Ground-state bootstrap of an anharmonic well in a magnetic field

A spinless particle of unit mass and charge moves in ℝ², with ħ = 1, in a uniform field B = 0.5 across the plane. H = ½(p − A)² + V, with A = ½B(−y, x) and
  V = x² + 0.1x⁴ + 0.5y² + 0.1y⁴ + 0.5x²y² − 0.5x³.
Bound the ground energy E₀ on both sides.

Bounds, including those on V and trial energies, are rounded outwards (lower ones down, upper ones up). Widths and growth factors come from the printed numbers, and keep two significant digits.

Expanded,
  H = 0.5p_x² + 0.5p_y² − 0.25xp_y + 0.25yp_x + 0.1x⁴ + 0.5x²y² + 0.1y⁴ − 0.5x³ + 1.03125x² + 0.53125y².
Means are averaged over the symmetry y → −y with complex conjugation. The equations of motion are
  i[H, x] = p_x + 0.25y
  i[H, y] = p_y − 0.25x
  i[H, p_x] = 0.25p_y − 0.4x³ − xy² + 1.5x² − 2.0625x
  i[H, p_y] = −0.25p_x − x²y − 0.4y³ − 1.0625y
and stationarity gives
  O = y: ⟨p_y⟩ − 0.25⟨x⟩ = 0
  O = p_x: (20⟨p_y⟩ − 32⟨x³⟩ − 80⟨xy²⟩ + 120⟨x²⟩ − 165⟨x⟩)/80 = 0
  O = xy: ⟨xp_y⟩ + ⟨yp_x⟩ − 0.25⟨x²⟩ + 0.25⟨y²⟩ = 0
  O = xp_x: (80⟨p_x²⟩ + 20⟨xp_y⟩ + 20⟨yp_x⟩ − 32⟨x⁴⟩ − 80⟨x²y²⟩ + 120⟨x³⟩ − 165⟨x²⟩)/80 = 0
  O = yp_y: (80⟨p_y²⟩ − 20⟨xp_y⟩ − 20⟨yp_x⟩ − 80⟨x²y²⟩ − 32⟨y⁴⟩ − 85⟨y²⟩)/80 = 0
No operator lowers the ground energy, so ⟨O†[H, O]⟩ ≥ 0:
  O = x − iy: −⟨xp_y⟩ + ⟨yp_x⟩ + 0.25⟨x²⟩ + 0.25⟨y²⟩ + 1 ≥ 0
  O = p_x + ip_y: (−20⟨p_x²⟩ − 20⟨p_y²⟩ + 32⟨x³p_y⟩ − 80⟨x²yp_x⟩ + 80⟨xy²p_y⟩ − 32⟨y³p_x⟩ − 120⟨x²p_y⟩ + 165⟨xp_y⟩ − 85⟨yp_x⟩ + 88⟨x²⟩ + 88⟨y²⟩ − 120⟨x⟩ + 125)/80 ≥ 0
  O = p_x − ip_y: (20⟨p_x²⟩ + 20⟨p_y²⟩ − 32⟨x³p_y⟩ + 80⟨x²yp_x⟩ − 80⟨xy²p_y⟩ + 32⟨y³p_x⟩ + 120⟨x²p_y⟩ − 165⟨xp_y⟩ + 85⟨yp_x⟩ + 88⟨x²⟩ + 88⟨y²⟩ − 120⟨x⟩ + 125)/80 ≥ 0
  O = p_x − ix: (−160⟨p_x²⟩ + 40⟨xp_y⟩ − 40⟨yp_x⟩ − 64⟨x⁴⟩ − 160⟨x²y²⟩ + 240⟨x³⟩ − 234⟨x²⟩ + 80⟨y²⟩ − 240⟨x⟩ + 245)/160 ≥ 0
  O = p_y − iy: (−160⟨p_y²⟩ + 40⟨xp_y⟩ − 40⟨yp_x⟩ − 160⟨x²y²⟩ − 64⟨y⁴⟩ + 80⟨x²⟩ − 74⟨y²⟩ + 165)/160 ≥ 0
Products of x and p are Weyl-ordered.

The lowest Landau level and V ≥ −0.001, which a sum of squares proves, give E₀ ≥ 0.249. With mixed moments, H equals 1.237 + v†Gv, where the positive pivots of G's Gaussian elimination show that it is a sum of squares:
  v = (p_y, ip_x, y², ixy, x², iy, x, 1), G = [0.5, −0.099, 0, −0.257, 0, −0.54, −0.125, 0; −0.099, 0.5, −0.147, 0, −0.154, 0.125, 0.733, −0.0285; 0, −0.147, 0.1, 0.0155, 0.0976, −0.0056, −0.24, −0.0308; −0.257, 0, 0.0155, 0.3048, 0.0162, 0.24, −0.011, 0.0031; 0, −0.154, 0.0976, 0.0162, 0.1, −0.0058, −0.25, −0.0285; −0.54, 0.125, −0.0056, 0.24, −0.0058, 0.59285, 0.162, −0.0011; −0.125, 0.733, −0.24, −0.011, −0.25, 0.162, 1.08825, −0.0255; 0, −0.0285, −0.0308, 0.0031, −0.0285, −0.0011, −0.0255, 0.036], pivots ≈ 0.50, 0.48, 0.055, 0.17, 0.0043, 0.0014, 0.0023, 0.0053
So E₀ ≥ 1.237.

By themselves, squares O†O with O above weight 2 add nothing, since their leading terms can't cancel. They count in the rows that impose both ⟨O†O⟩ ≥ 0 and ⟨O†[H, O]⟩ ≥ 0. The weights are 1 for x and y and 2 for each momentum. The table has the least and greatest ⟨H⟩ that the constraints allow, for all O up to a weight, from exactly checked semidefinite duals. The width between them is relative to E₀ − min V ≈ 1.33.

constraints | free moments | lower | upper | width | seconds
squares only | 16 | 1.244 | none | — | 0.02
both, weight 2 | 13 | 1.244 | 1.61 | 0.28 | 0.04
both, weight 3 | 27 | 1.32711 | 1.3340 | 0.0052 | 0.1
both, weight 4 | 43 | 1.3278614 | 1.327905 | 3.3×10⁻⁵ | 0.5
both, weight 5 | 70 | 1.32786421 | 1.32786426 | 3.8×10⁻⁸ | 3

A trial state with 46 oscillator states a mode gives E₀ ≤ 1.32786423. With constraints left out at weight 3, each bound's distance from the opposite end of the best interval, [1.32786421, 1.32786423], grows by the factor in brackets:

restriction | lower | upper
momenta appear in no product | 1.3250 (×3.8) | 1.52 (×31)
no O above weight 2 mixes variables | 1.289 (×52) | 1.417 (×15)
⟨O†[H, O]⟩ ≥ 0 only to weight 2, stationarity kept | 1.244 (×110) | 1.61 (×46)
⟨O†O⟩ only to weight 2 | 1.244 (×110) | 1.56 (×38)

With ⟨H⟩ at most the trial state's energy, the constraints bound other means, beside uncertified values.

mean of | certified at weight 3 | an optimum with squares only
L = xp_y − yp_x | [0.0122, 0.0141] | 0.013
x² + y² | [0.7622, 0.7673] | 0.84
x | [0.2062, 0.2092] | 0.22
x² − y² | [0.0229, 0.0290] | 0.0027
(x² + y²)² | [1.158, 1.190] | 0.78

The trial states (x + iy)ᵐ exp(−(x² + y²)/4v) have energies
  m = 0: 0.25/v + 1.5625v + 1.1v² ≤ 1.393 at v = 0.33
  m = 1: 0.5/v − 0.25 + 3.125v + 3.3v² ≤ 2.649 at v = 0.31
At B = 0, weight 3 and a trial state put the ground energy in [1.30453, 1.30546], so the diamagnetic shift is in [0.022404, 0.023335]. In other fields, at weight 3:

B | E₀ | ⟨xp_y − yp_x⟩
0.25 | [1.3102, 1.3175] | [0.0046, 0.0092]
0.75 | [1.3547, 1.3611] | [0.0171, 0.0225]
1 | [1.3926, 1.3984] | [0.0224, 0.0283]